Free energy of the spin-½ transverse-field Ising ferromagnet on the square lattice at T = 3

The infinite square lattice has a site at each integer (x,y). Bonds join sites that differ by (1,0) or (0,1). Each site has Pauli matrices X, Y, Z, and H is the sum of −XᵢXⱼ over bonds and −2 Zᵢ over sites. Bound f = −T ln tr e^(−H/T) per site.

Bounds are rounded outwards (lower ones down, upper ones up). Gaps and their scale Δ come from the printed numbers, and Δ is rounded up.

Cover the lattice with copies of a tile of N sites. The product of their Gibbs states gives Nf ≤ −T ln tr e^(−H_tile/T) + ⟨cut bonds⟩ (Gibbs–Bogoliubov). For a lower bound, put bonds related by H's symmetries in one class, and divide each coupling in the tile by the share of its class that the tiles keep. H is then the mean of that tiling's symmetric images, and as f is concave in H, Nf is at least the scaled tile's free energy.

The tile 1 = (0,0), 2 = (0,1), repeated by (1,0) and (0,2), has these levels.
even number of ↓: on ↑↑, ↓↓, [−4, −1; −1, 4] gives −√17, √17
odd number of ↓: on ↑↓, ↓↑, [0, −1; −1, 0] gives −1, 1
The trace is e^(1.37437) + e^(1/3) + e^(−1/3) + e^(−1.3744) ≈ 6.3177, and the cut bonds average zero, so f ≤ −2.7650. Scaling 1–2 by 4 makes the trace e^(1.88562) + e^(4/3) + e^(−4/3) + e^(−1.886) ≈ 10.7994, so f ≥ −3.5693.

The tile 1 = (0,−1), 2 = (0,0), 3 = (0,1), repeated by (1,0) and (0,3), has these levels.
even number of ↓: on ↑↑↑, ↑↓↓, ↓↑↓, ↓↓↑, [−6, −1, 0, −1; −1, 2, −1, 0; 0, −1, 2, −1; −1, 0, −1, 2] gives −6.250, 0.727, 2, 3.523
odd number of ↓: on ↑↑↓, ↑↓↑, ↓↑↑, ↓↓↓, [−2, −1, 0, −1; −1, −2, −1, 0; 0, −1, −2, −1; −1, 0, −1, 6] gives −3.523, −2, −0.727, 6.250
With them unrounded, the trace is e^(2.08) + e^(1.17) + e^(2/3) + e^(0.24) + e^(−0.24) + … ≈ 16.22, so f ≤ −2.7862. Scaling 1–2, 2–3 by 3 makes the trace e^(2.716) + e^(2.331) + e^(2/3) + e^(0.28) + e^(−0.28) + … ≈ 30.113, so f ≥ −3.4050.

The tile 1 = (0,−1), 2 = (1,−1), 3 = (0,0), 4 = (1,0), repeated by (2,0) and (0,2), has these levels.
even number of ↓: the characteristic polynomial has the factor E⁴ − 80E² + 512, and the levels are −8.543, −2.649, 0 (×4), 2.649, 8.543
odd number of ↓: −2 − 2√5, −4 (×2), 2 − 2√5, −2 + 2√5, 4 (×2), 2 + 2√5
With them unrounded, the trace is e^(2.85) + e^(2.16) + 2e^(4/3) + e^(0.88) + e^(0.82) + … ≈ 43.735, so f ≤ −2.8336. Scaling 1–2, 1–3, 2–4, 3–4 by 2 makes the trace e^(3.48) + e^(3.22) + e^(1.44) + 2e^(4/3) + e^(0.55) + … ≈ 76.57, so f ≥ −3.2537.

These are the bounds from the most compact tiles found, with times that leave out that search.
N | bonds kept | f ≥ | f ≤ | time
2 | 1 of 4 | −3.5693 | −2.7650 | 0.01 s
3 | 2 of 6 | −3.4050 | −2.7862 | <0.01 s
4 | 4 of 8 | −3.2537 | −2.8336 | 0.01 s
6 | 7 of 12 | −3.1822 | −2.8569 | 0.02 s
8 | 10 of 16 | −3.1510 | −2.8686 | 0.04 s
9 | 12 of 18 | −3.1274 | −2.8811 | 0.1 s

Now order the sites by y, then x. Give each a shield, a few earlier sites, and let h be its bonds to earlier sites plus its field. By strong subadditivity, f is at least the mean over sites of ⟨h⟩ − T[S(site and shield) − S(shield)]. Each term alone is at least −T ln λmax(R), where R is e^(−h/T) traced over the site.
(0,0) has the earlier neighbours (−1,0), (0,−1), and R has eigenvalues 2.461 (×2), 2.957 (×2). Its shield then grows by (1,−1), (2,−1), (3,−1).
So −3 ln(2.957) gives f ≥ −3.26. The Markov entropy decomposition instead minimizes that mean over density matrices that agree wherever their images under H's symmetries overlap, with shields grown to k sites. Its gap to the best tiling's f ≤ −2.8811 is given relative to Δ = 0.918, the most that the best lower bound lets f lie below −T ln 2.
k | unknown averages | f ≥ | gap/Δ | time
2 | 12 | −3.1569 | 30% | 0.06 s
3 | 37 | −3.0331 | 17% | 0.08 s
4 | 208 | −3.0005 | 13% | 0.5 s
5 | 914 | −2.9971 | 13% | 9 s

These are some uncertified averages in the density matrices that attain those bounds, with a dash where none of them holds the sites.
average | k = 2 | k = 3 | k = 5
⟨XX⟩ on (0,0), (1,0) | 0.459 | 0.383 | 0.343
⟨Z⟩ on (0,0) | 0.454 | 0.489 | 0.503
⟨XX⟩ on (0,0), (1,−1) | 0.811 | 0.370 | 0.248
⟨XX⟩ on (−1,0), (1,−1) | – | 0.771 | 0.297

For comparison, the high-temperature series −T ln 2 − 3T⁻¹ + (19/6)T⁻³ is no bound. It is set beside the bounds on f here.
T | k = 4 ≥ | tiles ≤ | series
12 | −8.567 | −8.538 | −8.566
6 | −4.649 | −4.591 | −4.644
3 | −3.001 | −2.881 | −2.962
3/2 | −2.560 | −2.331 | −2.101
3/4 | −2.524 | −2.221 | 2.986